The ground-state spin of spins 5/2 on a cuboctahedron

All 12 sites have spin s = 5/2. H = Σ J Sᵢ·Sⱼ over 24 bonds:
J = 1 on the path 1–2–…–12, 1–3, 1–6, 1–7, 2–8, 2–9, 3–5, 4–9, 4–10, 5–11, 6–11, 7–12, 8–12, 10–12
Without diagonalizing, which total spin from 0 to 30 has the least energy E(S)? M is the total Sᶻ.

Bounds are rounded outwards (lower ones down, upper ones up). Differences and the percentage come from the printed bounds.

Lieb–Mattis fails on the loop 1–2–3–1, with its 3 antiferromagnetic bonds. A best collinear state turns 2, 5, 7, 10 down and frustrates 1–3, 1–6, 3–4, 4–9, 6–11, 8–9, 8–12, 11–12, for an energy −150 + 2×50 = −50 and |M| = 10. Others tie with it at |M| = 0 and 5.

S(A) sums the spins on the sites A, and a ⊗ b → c gives the sizes of two spins and of their sum. In a coupled state Sᵢ acts as gᵢS(A) (projection theorem), with g = 1 at first. Joining A to B adds the energy K times the product S(A)·S(B), where K = Σ J gᵢgⱼ over the bonds between them:
  Align S(1,5,8,10) to 10: g = 1/4.
  Align S(2,4) to 5: g = 1/2.
  Align S(3,9) to 5: g = 1/2.
  Align S(6,12) to 5: g = 1/2.
  Align S(7,11) to 5: g = 1/2.
  S(2,4) with S(3,9), 5 ⊗ 5 → 5: product (30 − 30 − 30)/2 = −15, K = 4×1×(1/2)×(1/2) = 1, energy −15; g scales by 1/2 and 1/2.
  S(6,12) with S(7,11), 5 ⊗ 5 → 5: product (30 − 30 − 30)/2 = −15, K = 4×1×(1/2)×(1/2) = 1, energy −15; g scales by 1/2 and 1/2.
  S(2,3,4,9) with S(6,7,11,12), 5 ⊗ 5 → 10: product (110 − 30 − 30)/2 = 25, K = 0, energy 0; g scales by 1/2 and 1/2.
  S(1,5,8,10) with S(2,3,4,6,7,9,11,12), 10 ⊗ 10 → 0: product (0 − 110 − 110)/2 = −110, K = 16×1×(1/8)×(1/4) = 0.5, energy −55.
So min E ≤ −2×15 − 55 = −85, with S = 0. A matrix-product state certifies E(0) ≤ −88.69. Any sector with a lower bound above that is out.

Split H − 5M into solvable pieces and their symmetry images, whose minima add up to a lower bound. M′ is a piece's own M:
  0.5 S(1,2,3)² − 2.5M′ is least at spin 3/2: 0.5×3.75 − 2.5×(3/2) = −1.875 [8 images]
The pieces' fields total 2×2.5 = 5 on every site. Subtract the squares' s(s+1) terms, 105. The sum is −8×1.875 − 105 = −120, so at M = S, E(S) ≥ −120 + 5S. That reaches −88.69 at S ≈ 6.26, and excludes S ≥ 7.

A moment bound minimizes ⟨H⟩ requiring only ⟨O†O⟩ ≥ 0 for spin polynomials O of a given degree (at degree 3, scalars and vectors on connected sites), and that S² acts as S(S+1) in the moments used. Optimality adds two facts about a sector's lowest state: ⟨[H, Sᵢ·Sⱼ×Sₖ]⟩ = 0, and ⟨[O, [H, O]]⟩ ≥ 0 for O = Σ c Sᵢ·Sⱼ. Certified bounds on E(S) (costs are for S = 0), with a dash where one wasn't run:
S | multiplets | degree 1 (4 moments, <0.1 s) ≥ | degree 2 (73, <0.1 s) ≥ | + optimality (73, 0.1 s) ≥ | + degree 3 (489, 0.8 s) ≥ | trial ≤
0 | 1,949,156 | −105.001 | −93.362 | −92.376 | −90.437 | −88.690
1 | 5,696,691 | −104.501 | −92.878 | −91.905 | −90.013 | −88.042
2 | 9,010,561 | −103.501 | −91.892 | −90.936 | −89.104 | −87.226
3 | 1.2×10⁷ | −102.001 | −90.385 | −89.471 | −87.697 | –
4 | 1.3×10⁷ | −100.001 | −88.336 | – | – | –
5 | 1.4×10⁷ | −97.501 | −85.734 | – | – | –
6 | 1.5×10⁷ | −94.501 | −82.591 | – | – | –
The spins not listed are already excluded.

Degree 1 removes none; degree 2 removes S = 4, 5 and 6; optimality removes none; degree 3 removes S = 3. E(0) is enclosed to 1.747 (2.0% of 88.69). The bounds don't decide among S = 0, 1 and 2. The trial energy for S = 1 is 0.648 above that for 0, and E(1) is enclosed to 1.971.

Uncertified, symmetrized ⟨Sᵢ·Sⱼ⟩ at S = 0 in the last relaxation (trial state in brackets), for one bond of each symmetry class: −3.77 (−3.70) on 1–2.